Seven quantum particles joined as a tree with three leaves: bounds from springs

Seven distinguishable particles of mass 1 move in the three-dimensional continuum at zero total momentum. They are bonded along 14, 24, 25, 35, 36, 37, and H = Σpᵢ²/2mᵢ + Σ_bonds v(r), with ħ = 1. Bound the ground-state energy E for v = −1/√r and v = r⁴.

Bounds are rounded outwards (lower ones down, upper ones up), and the constants in their formulas in the safe direction. Percentages come from the printed numbers.

If the kinetic energy is at least Σap², with each p conjugate to its bond, then E is at least the sum of the lowest levels e(a) of ap² + v. The naive split divides each particle's 1/2m equally among its bonds. Any springs kr²/2 on the bonds give a split that wastes nothing: if their ground state has ⟨r²⟩ = (3/2)D on a bond, then a = kD²/2 and p = Σₗ⟨rₗ·r⟩pₗ/⟨r²⟩ (optimized Hall–Post). In the tables D, a and e are rounded down in turn, and sums count each bond of a row. For k = 1 the normal modes' z = ω² solve (z − 1)²(z⁴ − 10z³ + 33z² − 38z + 7) = 0, and are 0.225, 1, 1, 2.19, 3.36, 4.23, so Σω = ΣD ≈ 7.84.
bonds | naive a | D | a
14 | 1/2 + 1/4 = 3/4 | 1.35824 | 0.92240
24 | 1/4 + 1/4 = 1/2 | 1.29382 | 0.83698
25 | 1/4 + 1/4 = 1/2 | 1.28161 | 0.82126
35 | 1/6 + 1/4 = 5/12 | 1.25189 | 0.78361
36, 37 | 1/6 + 1/2 = 2/3 | 1.32853 | 0.88249

For v = −1/√r, scaling gives e(a) ≥ −0.438042/a^(1/3). The best springs obey k ∝ 1/D^(5/4), solved by iteration (0.05 s) and rounded.
bond | naive e | e at k = 1 | tuned k | D | a | e
14 | −0.4822 | −0.4500 | 0.79 | 1.5226 | 0.9157 | −0.4511
24 | −0.5519 | −0.4649 | 0.91 | 1.3586 | 0.8398 | −0.4643
25 | −0.5519 | −0.4678 | 0.95 | 1.3153 | 0.8217 | −0.4677
35 | −0.5865 | −0.4752 | 1 | 1.2612 | 0.7953 | −0.4728
36 (×2) | −0.5015 | −0.4567 | 0.85 | 1.4368 | 0.8773 | −0.4576
Summing over bonds gives E ≥ −3.1755 (naive), −2.7713 (k = 1) and −2.7711 (tuned k). Parabolas α + 0.0188 kr²/2 that touch v lie above it, so envelope theory gives Σα + (3/2)Σω ≤ −3.8012 + 11.0891 × √0.0188, and E ≤ −2.2807. A Gaussian with variances sD has ⟨H⟩ ≤ 2.7723/s − 4.7565/s^(1/4), so E ≤ −2.6903 at s = 3.09. Write it as exp(−ρ²/4s). Any function of this hyperradius ρ sees at most −0.61607∇² − 9.6239/√ρ in 18 dimensions, the operator that reproduces those terms, so E ≤ −2.7051. On a tree, a product of two-body ground states has no cross terms, so E ≤ 6 e(1) ≤ −2.6282, as e(1) ≤ −0.438041.
Thus −2.7711 ≤ E ≤ −2.7051. Relative to the best upper bound, the three splits fall short by 17%, 2.4% and 2.4%, and the envelope misses by 16%. Tuning the springs closes under 1% of the gap left at k = 1.

For v = r⁴, scaling gives e(a) ≥ 3.79967 a^(2/3). The best springs obey k ∝ D, solved by iteration (0.05 s) and rounded.
bond | naive e | e at k = 1 | tuned k | D | a | e
14 | 3.136 | 3.6004 | 1 | 1.35925 | 0.92378 | 3.6040
24 | 2.393 | 3.3746 | 0.97 | 1.31321 | 0.83639 | 3.3730
25 | 2.393 | 3.3322 | 0.96 | 1.30786 | 0.82103 | 3.3315
35 | 2.119 | 3.2295 | 0.95 | 1.28206 | 0.78074 | 3.2216
36 (×2) | 2.899 | 3.4958 | 0.99 | 1.33616 | 0.88373 | 3.4991
Summing over bonds gives E ≥ 15.839 (naive), 20.5283 (k = 1) and 20.5283 (tuned k). Parabolas α + 4.04 kr²/2 that touch v lie below it, so envelope theory gives Σα + (3/2)Σω ≥ −5.841 + 11.628 × √4.04, and E ≥ 17.530. A Gaussian with variances sD has ⟨H⟩ ≤ 2.9071/s + 157.46 s², so E ≤ 20.788 at s = 0.21. Functions of its hyperradius see at most −0.64603∇² + 0.43739 ρ⁴ in 18 dimensions, so E ≤ 20.719. On a tree, a product of two-body ground states has no cross terms, so E ≤ 6 e(1) ≤ 22.799, as e(1) ≤ 3.79968.
Thus 20.5283 ≤ E ≤ 20.719. Relative to the best upper bound, the three splits fall short by 24%, 0.92% and 0.92%, and the envelope misses by 15%. After rounding, tuning the springs gains nothing.